Lehmann's bounds on three ¹Σ⁺ levels of LiHe₂H⁶⁺ (line with spacings R, 2R and R, R = 1.25 bohr)

Two electrons move in the continuum around fixed nuclei: Li, He(1), H and He(2) lie on a line in that order, with spacings R, 2R and R, where R = 1.25. In atomic units Ĥ = h₁ + h₂ + 1/r₁₂, with h = −∇²/2 − 3/r_Li − 2/r_He(1) − 1/r_H − 2/r_He(2). Energies omit the nuclear repulsion, 2/1.25 + 6/1.25 + 2/2.5 + 3/3.75 + 4/3.75 + 6/5 ≈ 10.267. The point group is C∞v, of whose rotations about the z axis only multiples of 45° are used to sort the states. In the sector ¹Σ⁺ (totally symmetric), the levels are E₀ ≤ E₁ ≤ …, with each multiplet counted once. Enclose the lowest few together.

Energy bounds are rounded outwards (lower ones and ρ down, upper ones up), and certified gaps are rounded up. Heights above E₀ and their percentages come from the printed bounds.

The states of h below −1.74 are counted by the eigenvalues above 1 of its Birman–Schwinger kernel. Expanding that in 1540 Sturmians, with a bound on the rest, shows that eigenvalue number 19 is at most 0.983, so there are only 18: 8×σ + 4×π + δ. Gaussian orbitals |i⟩ approximate those, and 5×σ + 2×π more allow for correlation. Bounds on their residuals prove h ≥ Σ eᵢ|i⟩⟨i| − 1.74(1 − P), where P projects on all 27. These are the main ones used below, with their radius about the centre of charge, their mean inverse distance from each kind of centre (which shows where they sit) and their e:

orbital | √⟨r²⟩ | ⟨1/r_Li⟩ | ⟨1/r_He(1)⟩ | ⟨1/r_H⟩ | ⟨1/r_He(2)⟩ | e
1σ | 1.99 | 2.84 | 0.95 | 0.28 | 0.21 | −6.871
2σ | 1.28 | 1.09 | 2.08 | 0.39 | 0.26 | −4.928
3σ | 2.80 | 0.22 | 0.30 | 1.02 | 1.83 | −4.047
4σ | 2.0 | 0.38 | 0.57 | 0.92 | 0.75 | −3.048
5σ | 2.7 | 0.77 | 0.55 | 0.34 | 0.26 | −2.658
6σ | 2.3 | 0.72 | 0.76 | 0.49 | 0.38 | −2.330

Without repulsion a configuration has its bare energy, the sum of its e. A state with an electron outside P is only known to lie above −6.871 − 1.74 = −8.611, a ceiling on every bound from these orbitals. Bazley's projection restores part of the repulsion: by Cauchy–Schwarz, 1/r₁₂ is at least the operator that is (Q r₁₂ Q)⁻¹ on a set Q of configurations and 0 elsewhere, so that replacement lowers every level.

Alone in Q, a configuration is lifted by 1/⟨r₁₂⟩, which is less than its true ⟨1/r₁₂⟩, while the others stay at their bare energies. The lowest few are:

sector | configuration | bare | ⟨r₁₂⟩ | bare + 1/⟨r₁₂⟩ | ⟨1/r₁₂⟩
¹Σ⁺ | (1σ)² | −6.871 − 6.871 = −13.742 | 0.7850 | −12.47 | 1.76
¹Σ⁺ | 1σ 2σ | −6.871 − 4.928 = −11.799 | 1.209 | −10.97 | 1.16
¹Σ⁺ | 1σ 3σ | −6.871 − 4.047 = −10.918 | 4.609 | −10.70 | 0.225
¹Σ⁺ | 1σ 4σ | −6.871 − 3.048 = −9.919 | 3.249 | −9.61 | 0.402
¹Σ⁺ | (2σ)² | −4.928 − 4.928 = −9.856 | 1.094 | −8.94 | 1.29
¹Σ⁺ | 1σ 5σ | −6.871 − 2.658 = −9.529 | 1.966 | −9.02 | 0.728
¹Σ⁺ | 1σ 6σ | −6.871 − 2.330 = −9.201 | 2.123 | −8.73 | 0.728

That projection supplies a ρ ≤ Eₙ. Take the lowest n Ritz functions ψ of K correlated Gaussians, with upper bounds λ and residuals r = (Ĥ − λ)ψ. If their matrix of (Ĥ − x)(Ĥ − ρ) has k negative eigenvalues, then at least k levels lie between x and ρ, so Eₙ₋ₖ > x. That is Lehmann's bound. Even with half its kinetic energy, h is certified to stay above −14.1. So with T the electrons' kinetic energy and any s > 0, Ĥ + c ≥ (T + s)/2 for c = 28.2 + s/2. Dividing the product by Ĥ + c gives a weighted bound, in which (ρ + c)μ takes the place of ‖r‖² when x is near λ, for a certified μ ≥ 2⟨r|(T + s)⁻¹|r⟩. For comparison, "one by one" estimates the gap from applying that to single functions from the top down, each taking as its ρ the better of the result for the level above and Bazley's bound on it.

¹Σ⁺ has 13·14/2 (σ⊗σ) + 6·7/2 (π⊗π) + 1·2/2 (δ⊗δ) = 113 configurations. With Q made from the lowest orbitals:

orbitals | size of Q | E₀ ≥ | E₁ ≥ | E₂ ≥ | E₃ ≥
1 | 1 | −12.469 | −11.799 | −10.918 | −9.919
2 | 3 | −12.431 | −10.918 | −10.889 | −9.919
3 | 6 | −12.431 | −10.889 | −10.699 | −9.919
5 | 7 | −12.425 | −10.889 | −10.699 | −9.919
7 | 16 | −12.401 | −10.874 | −10.694 | −9.591
11 | 31 | −12.390 | −10.847 | −10.694 | −9.573
18 | 47 | −12.387 | −10.842 | −10.693 | −9.572
22 | 71 | −12.332 | −10.827 | −10.693 | −9.569
27 | 113 | −12.288 | −10.766 | −10.688 | −9.562

Take n = 3, ρ = −9.562, s = 10 and c = 33.2. In brackets is each Ritz value's gap to its weighted lower bound, with both rounded outwards:

K | λ₀ | λ₁ | λ₂ | seconds
12 | −12.081 (2.628) | −10.551 (3.424) | −10.503 (2.832) | 0.5
24 | −12.147 (0.428) | −10.662 (1.420) | −10.605 (1.472) | 0.8
48 | −12.165 (0.091) | −10.697 (0.314) | −10.638 (0.327) | 2.5
96 | −12.169 (0.013) | −10.704 (0.043) | −10.645 (0.041) | 6.2
192 | −12.1702 (0.0013) | −10.7053 (0.0048) | −10.6457 (0.0044) | 20
384 | −12.17031 (0.00013) | −10.70548 (0.00052) | −10.64587 (0.00053) | 78

At K = 384, the certified gaps compare with the estimates from the matrix's diagonal alone:

level | ‖r‖²/(ρ − λ) | unweighted gap | μ(ρ + c)/(ρ − λ) | weighted gap | one by one
E₀ | 0.646/2.60831 ≈ 0.25 | 0.26 | 1.27×10⁻⁵·23.638/2.60831 ≈ 0.00012 | 0.00013 | 0.00020
E₁ | 0.577/1.14348 ≈ 0.50 | 0.57 | 2.50×10⁻⁵·23.638/1.14348 ≈ 0.00052 | 0.00052 | 0.0095
E₂ | 0.638/1.08387 ≈ 0.59 | 0.53 | 2.40×10⁻⁵·23.638/1.08387 ≈ 0.00052 | 0.00053 | 0.00052

level | leading configurations (uncertified) | best enclosure | height above E₀
E₀ | (1σ)² 92%, 1σ 2σ 5% | [−12.17044, −12.17031] | —
E₁ | 1σ 3σ 78%, 1σ 2σ 20% | [−10.70600, −10.70548] | [1.46431, 1.46496] (±0.022%)
E₂ | 1σ 2σ 70%, 1σ 3σ 21% | [−10.64640, −10.64587] | [1.52391, 1.52457] (±0.022%)